A one-dimensional cluster A₃B₂ with contact forces

The real line holds three bosons A of mass 2 and two bosons B of mass 5. H = Σpᵢ²/2mᵢ + Σgᵢⱼδ(xᵢ − xⱼ) over ten pairs (ħ = 1), where g(AA) = −2, g(AB) = −1 and g(BB) = 1. Is A₃B₂ stable, and where is the bottom E of its spectrum?

Decimal bounds, including those on the margin of stability, are rounded outwards (lower ones down, upper ones up). Percentages come from the printed bounds.

A pair of reduced mass μ has the cusp exp(−κ|x|), with κ = −μg: κ(AA) = 2 × 1 = 2, κ(AB) = 1 × 10/7 = 10/7 and κ(BB) = −1 × 5/2 = −5/2. So A₂ is bound at −½ × 2 × 2 = −2 and AB is bound at −½ × 10/7 × 1 = −5/7.

Hall–Post: the internal kinetic energy is the sum of the pairs' relative ones with weights (mᵢ + mⱼ)/16, and each weight divides that pair's energy. Dropping the BB repulsion leaves E ≥ −3 × 2/(1/4) − 6 × (5/7)/(7/16) = −1656/49 ≥ −33.7960.

Barta: E is at least the least Hψ/ψ of any positive ψ. The product ψ of the ten cusps cancels every δ, and decays in each gap at the rate a = Σκ of the pairs spanning it. With vᵢ = −∂ᵢ ln ψ/mᵢ, the six orderings up to reflection have
ordering | a | v | Hψ/ψ = −Σ½mv² | probability
AAABB | 48/7, 68/7, 60/7, 25/14 | −24/7, −10/7, 4/7, 19/14, 5/14 | −576/49 − 100/49 − 16/49 − 1805/392 − 125/392 = −3733/196 | 0.0957
AABAB | 48/7, 68/7, 81/14, 25/14 | −24/7, −10/7, 11/14, 2, 5/14 | −576/49 − 100/49 − 605/392 − 4 − 125/392 = −3853/196 | 0.1417
AABBA | 48/7, 68/7, 81/14, 48/7 | −24/7, −10/7, 11/14, −3/14, 24/7 | −576/49 − 100/49 − 605/392 − 45/392 − 576/49 = −5333/196 | 0.0369
ABAAB | 48/7, 81/14, 81/14, 25/14 | −24/7, 3/14, 0, 2, 5/14 | −576/49 − 45/392 − 4 − 125/392 = −3173/196 | 0.2379
ABABA | 48/7, 81/14, 81/14, 48/7 | −24/7, 3/14, 0, −3/14, 24/7 | −576/49 − 45/392 − 45/392 − 576/49 = −4653/196 | 0.0310
BAAAB | 25/14, 81/14, 81/14, 25/14 | −5/14, −2, 0, 2, 5/14 | −125/392 − 4 − 4 − 125/392 = −1693/196 | 0.4568
The least value, in AABBA, proves E ≥ −5333/196 ≥ −27.2092. The probabilities go as 1/Πa, halved for ABABA and BAAAB with no separate mirror image, and averaging with their unrounded values gives E ≤ −14.1448.

The v need not be a gradient. Squaring ∂ᵢ + mᵢvᵢ proves E ≥ −max Σ½mv² whenever the separation speeds of two neighbours, before and after their exchange, add up to at least −2g: 4 for AA, 2 for AB and −2 for BB. The optimum rounds to this, with v reversed and negated in mirror images.
ordering | v | Σ½mv²
AAABB | −3.32, −1.32, 0.68, 1.3, 0.3 | 17.6772
AABAB | −3.32, −1.32, 0.27, 1.65, 0.91 | 17.7398
AABBA | −2.96, −0.96, 0.78, −0.22, 2.52 | 17.6756
ABAAB | −3.17, −0.56, −0.15, 1.85, 1.16 | 17.6419
ABABA | −2.95, −0.26, 0, 0.26, 2.95 | 17.743
BAAAB | −1.39, −2, 0, 2, 1.39 | 17.6605
In ABAAB, for instance, AB has 2.61 − 0.61 = 2 with BAAAB, BA has 0.41 + 1.59 = 2 with AABAB, AA has 2 × 2 = 4 and AB has −0.69 + 2.69 = 2 with ABABA. Hence E ≥ −17.743.

For an upper bound, let the rate in a gap depend freely on the two groups that it separates: a = 6.4 for A–A₂B₂, 4.4 for B–A₃B, 9.4 for A₂–AB₂, 7.9 for AB–A₂B and 9 for B₂–A₃.
ordering | probability | v | Σ½mv² | contacts Σga
AAABB | 0.1745 | −3.2, −1.5, 0.2, 0.92, 0.88 | 16.58 | −12.8 − 18.8 − 9 + 4.4 = −36.2
AABAB | 0.1988 | −3.2, −1.5, 0.3, 1.75, 0.88 | 17.71 | −12.8 − 9.4 − 7.9 − 4.4 = −34.5
AABBA | 0.1367 | −3.2, −1.5, 0.3, 0.3, 3.2 | 23.18 | −12.8 − 9.4 + 7.9 − 6.4 = −20.7
ABAAB | 0.2366 | −3.2, −0.3, 0, 1.75, 0.88 | 15.46 | −6.4 − 7.9 − 15.8 − 4.4 = −34.5
ABABA | 0.0813 | −3.2, −0.3, 0, 0.3, 3.2 | 20.93 | −6.4 − 7.9 − 7.9 − 6.4 = −28.6
BAAAB | 0.1721 | −0.88, −1.75, 0, 1.75, 0.88 | 9.997 | −4.4 − 15.8 − 15.8 − 4.4 = −40.4
The unrounded entries give E ≤ −16.7807, and sums of 3, 8 and 24 such functions, with identical particles told apart and then symmetrized, give −16.8643, −17.0801 and −17.1175 (7.9 s).

Against E ≤ −17.1175, relative gaps are 97% for Hall–Post, 59% for Barta and 3.3% for the unrounded v, whose bound is −17.6875 (20 ms). Dropping the BB repulsion lowers that to −19.414. Uncertified, the optimum's multipliers (and the trial state) give probability 0.207 (0.233) to ABAAB, 0.206 (0.209) to AABAB and 0.204 (0.182) to AAABB, the trial state's three likeliest orderings, while ⟨δ⟩ is 3.25 (3.21) for AA, 2.82 (2.76) for AB and 1.04 (1.58) for BB.

The same bound on the fragments gives thresholds of at least −13.3575 for B + A₃B, −8 for B₂ + A₃, at least −6.6244 for A + A₂B₂, at least −5.2144 for AB + A₂B and at least −3.5048 for A₂ + AB₂. So A₃B₂ is stable, by at least 3.7600, or about 22% of |E|.